Weighted cluster bounds for the Hubbard model on the cross-linked ladder at n = 7/4

Spin-½ electrons move on an infinite one-dimensional lattice with sites A and B in each cell. Each cell's bonds, with the far end's cell offset in brackets, are of three types:
  α (legs): A–A(1), B–B(1), with t = 1
  β (rungs): A–B, with t = 1
  γ (diagonals): A–B(1), B–A(1), with t = 0.25
Each site has five bonds.

  H = −Σ_bonds t T_ij + Σ_sites U d_i,

with T_ij = Σ_σ (c†_iσ c_jσ + h.c.), n_i = n_i↑ + n_i↓ and d_i = n_i↑ n_i↓. Here U = 4. There are n = 7/4 electrons per site, or 7/2 per cell, and e is the ground-state energy per site. How well do clusters of 2 to 8 sites, and stars, bound e from below?

Bounds are rounded outwards (lower ones down, upper ones up), and levels are rounded down unless marked “about”; a tiny safety margin can shift even round values. Unless stated otherwise, gaps and percentages come from the printed numbers.

Single bonds. Sharing each site's terms equally among its bonds writes H − μ Σ n_i, with μ = 9, as a sum of two-site operators h.
  α, 2 per cell: h = −T_12 + 0.8(d_1 + d_2) − 1.8(n_1 + n_2). With N = 0 to 4 electrons the lowest levels are 0, −2.8, −3.2 − 0.4√26 ≥ −5.2397, −5.6 and −5.6.
  β, 1 per cell: the same h as α.
  γ, 2 per cell: h = −0.25 T_12 + 0.8(d_1 + d_2) − 1.8(n_1 + n_2). The levels are 0, −2.05, −3.2 − 0.1√41 ≥ −3.8404, −4.85 and −5.6.
A cell has ⟨Σ n_i⟩ = 3.5, so e ≥ [2 × (−5.6) − 5.6 + 2 × (−5.6) + 9 × 3.5]/2 = 1.7500.

Stars. Give each site its own terms, with μ = 5.5, and half of each of its bonds. Its neighbours then enter through a single orbital 2, with hopping ½√(Σt²).
  Σt² = 3 × 1² + 2 × 0.25², so h = −√0.78125 T_12 + 4 d_1 − 5.5 n_1, with lowest levels 0, −2.75 − 0.125√534 ≥ −5.6386, −7.7593, −6.25 − 0.125√86 ≥ −7.4093 and −7 for N = 0 to 4.
So e ≥ [2 × (−7.7593) + 5.5 × 3.5]/2 = 1.8657.

Upper bounds come from trial states. Uncorrelated sites, filled at random so as to minimize just the on-site terms, have energy 3. A Hartree–Fock state in a quadrupled cell (local spins up to 0.06, hardly any net spin) gives e ≤ 2.4734. Matrix-product states of bond dimension 16, 40 and 100 give e ≤ 2.4477, 2.4452 and 2.4447. A gap is the distance from a lower bound to 2.4447, relative to the energy 3 − 2.4447 = 0.5553 gained over the uncorrelated sites.

Anderson's clusters. Averaging a ground state over the lattice's symmetries keeps its energy and gives equivalent terms equal means. All sites are equivalent. So if a cluster operator h has the same total coefficient, for each type of term, as one cell of H − μ Σ n_i, then 2e − 3.5μ = ⟨h⟩, which is at least the lowest level λ of h over all sectors of particle number and Sᶻ. Each bound has its own best μ, and a cluster's means refer to a mixture of the lowest states of h with the right density. The table gives the lower bound on e when each total is shared equally, and when the shares are optimized. Sites are named by position, so B1 is site B of cell 1.
row | sites | shape | bonds | largest sector | equal weights | optimized | gap | seconds
(a) | A0 B0 A1 | triangle | 1α 1β 1γ | 9 | 2.2238 | 2.3749 | 13% | <0.1
(b) | A0 B0 A1 B1 | complete graph | 2α 2β 2γ | 36 | 2.3749 | 2.3749 | 13% | <0.1
(c) | A0 B0 A1 B1 A2 | five triangles | 3α 2β 3γ | 100 | 2.3499 | 2.3959 | 8.8% | 0.2
(d) | A0 B0 A1 B1 A2 B2 | eight triangles | 4α 3β 4γ | 400 | 2.3844 | 2.4038 | 7.4% | 0.3
(e) | A0 B0 A1 B1 A2 B2 A3 | nine triangles | 5α 3β 5γ | 1225 | 2.3612 | 2.4071 | 6.8% | 2
(f) | A0 B0 A1 B1 A2 B2 A3 B3 | twelve triangles | 6α 4β 6γ | 4900 | 2.3832 | 2.4073 | 6.7% | 4
With equal weights (c), (e) and (f) each lose to some smaller cluster. Optimized, (c) with 5 sites beats every equal-weight row.

Number the sites as listed, from 1. Row (a) has bonds α 13, β 12, γ 23. Its optimized weights, at μ = 6.5, round to
  h = −2 T_13 − T_12 − 0.5 T_23 + 2 d_1 + 3.25 d_2 + 2.75 d_3 − 5 n_1 − 3.75 n_2 − 4.25 n_3.
With 0, 1, 2, … electrons the lowest levels are about 0.00, −7.02, −13.23, −16.33, −17.71, −18.000, −18.000. The proved minimum gives e ≥ [−18.0001 + 6.5 × 3.5]/2 ≥ 2.3749.

Row (c) has bonds α 13 24 35, β 12 34, γ 14 23 45. Its optimized weights, at μ = 6.07, round to
  h = −0.83 T_13 − 0.56 T_24 − 0.61 T_35 − 0.41 T_12 − 0.59 T_34 − 0.33 T_14 − 0.15 T_23 − 0.02 T_45 + 1.2 d_1 + 1.45 d_2 + 3.24 d_3 + 1.2 d_4 + 0.91 d_5 − 1.95 n_1 − 2.11 n_2 − 4.88 n_3 − 1.84 n_4 − 1.36 n_5.
The levels are about 0.00, −5.35, −9.08, −11.34, −13.20, −14.54, −15.51, −16.08, −16.455, −16.453, −16.28. The proved minimum gives e ≥ [−16.4546 + 6.07 × 3.5]/2 = 2.3952. A separate certificate, not shown, has less rounded coefficients, and its own minimum over all particle numbers gives 2.3959.

Row (d) has bonds α 13 24 35 46, β 12 34 56, γ 14 23 36 45. Its optimized weights, at μ = 6.15, round to
  h = −2(T_13 + T_24 + T_35 + T_46)/4 − 0.42(T_12 + T_56)/2 − 0.58 T_34 − 0.5(T_14 + T_23 + T_36 + T_45)/4 + 3.59(d_1 + d_2 + d_5 + d_6)/4 + 4.41(d_3 + d_4)/2 − 5.57(n_1 + n_2 + n_5 + n_6)/4 − 6.73(n_3 + n_4)/2.
The levels are about 0.00, −4.24, −7.92, −9.99, −11.69, −13.19, −14.51, −15.31, −15.99, −16.38, −16.717, −16.718, −16.60. The proved minimum gives e ≥ [−16.7180 + 6.15 × 3.5]/2 = 2.4035. A separate certificate with less rounded coefficients gives 2.4038.

Row (f) has bonds α 13 24 35 46 57 68, β 12 34 56 78, γ 14 23 36 45 58 67. In its certificate, at μ = 5.75, h is the sum over rows of the coefficient times the average of the operators.
operators | equal share | mean at equal shares (uncertified) | optimized coefficient, rounded
T_ij on α bonds, total −2:
  T_13, T_24, T_57, T_68 | 2/3 | 0.46 | −1.03
  T_35, T_46 | 1/3 | 0.66 | −0.97
T_ij on β bonds, total −1:
  T_12, T_78 | 1/2 | 0.30 | −0.09
  T_34, T_56 | 1/2 | 0.62 | −0.91
T_ij on γ bonds, total −0.5:
  T_14, T_23, T_58, T_67 | 2/3 | −0.43 | −0.28
  T_36, T_45 | 1/3 | −0.60 | −0.22
d_i, total 8:
  d_1, d_2, d_7, d_8 | 1/2 | 0.84 | 1.1
  d_3, d_4, d_5, d_6 | 1/2 | 0.67 | 6.9
n_i, total −11.5:
  n_1, n_2, n_7, n_8 | 1/2 | 1.84 | −1.49
  n_3, n_4, n_5, n_6 | 1/2 | 1.66 | −10.01
The levels are about 0.00, −3.59, −6.90, −9.04, −11.20, −12.33, −13.47, −13.97, −14.42, −14.73, −15.00, −15.14, −15.263, −15.289, −15.310, −15.19, −15.00. The proved minimum gives e ≥ [−15.3104 + 5.75 × 3.5]/2 = 2.4073. Equal weights let ⟨T_34⟩ exceed ⟨T_12⟩ by 0.32, and the optimum brings both to about 0.48.

Reweighting (f) gains 0.0241, or 39% of its gap at equal weights. By the unrounded bounds of separate runs, reweighting only n_i gives 85% of that gain, only d_i gives 83% and only T_ij gives 80%. Reweighting all but n_i gives 84%, all but d_i gives 88% and all but T_ij gives 89%.

The gap 0.0374 of (f) splits among the terms of H by the difference of their uncertified means:
term | coefficient per site | mean in the bound | in the best trial state | part of the gap
T_ij on α bonds | −1 | 0.48758 | 0.43712 | 0.050
T_ij on β bonds | −0.5 | 0.47578 | 0.47915 | −0.002
T_ij on γ bonds | −0.25 | −0.46715 | −0.42254 | −0.011
d_i | 4 | 0.75401 | 0.75393 | −0.0003

Result: 2.4073 ≤ e ≤ 2.4447, a gap of 6.7%. The lower bound comes from row (f), as worked above. The best mean-field energy found, 2.4734, is too high by 0.0287 to 0.0661.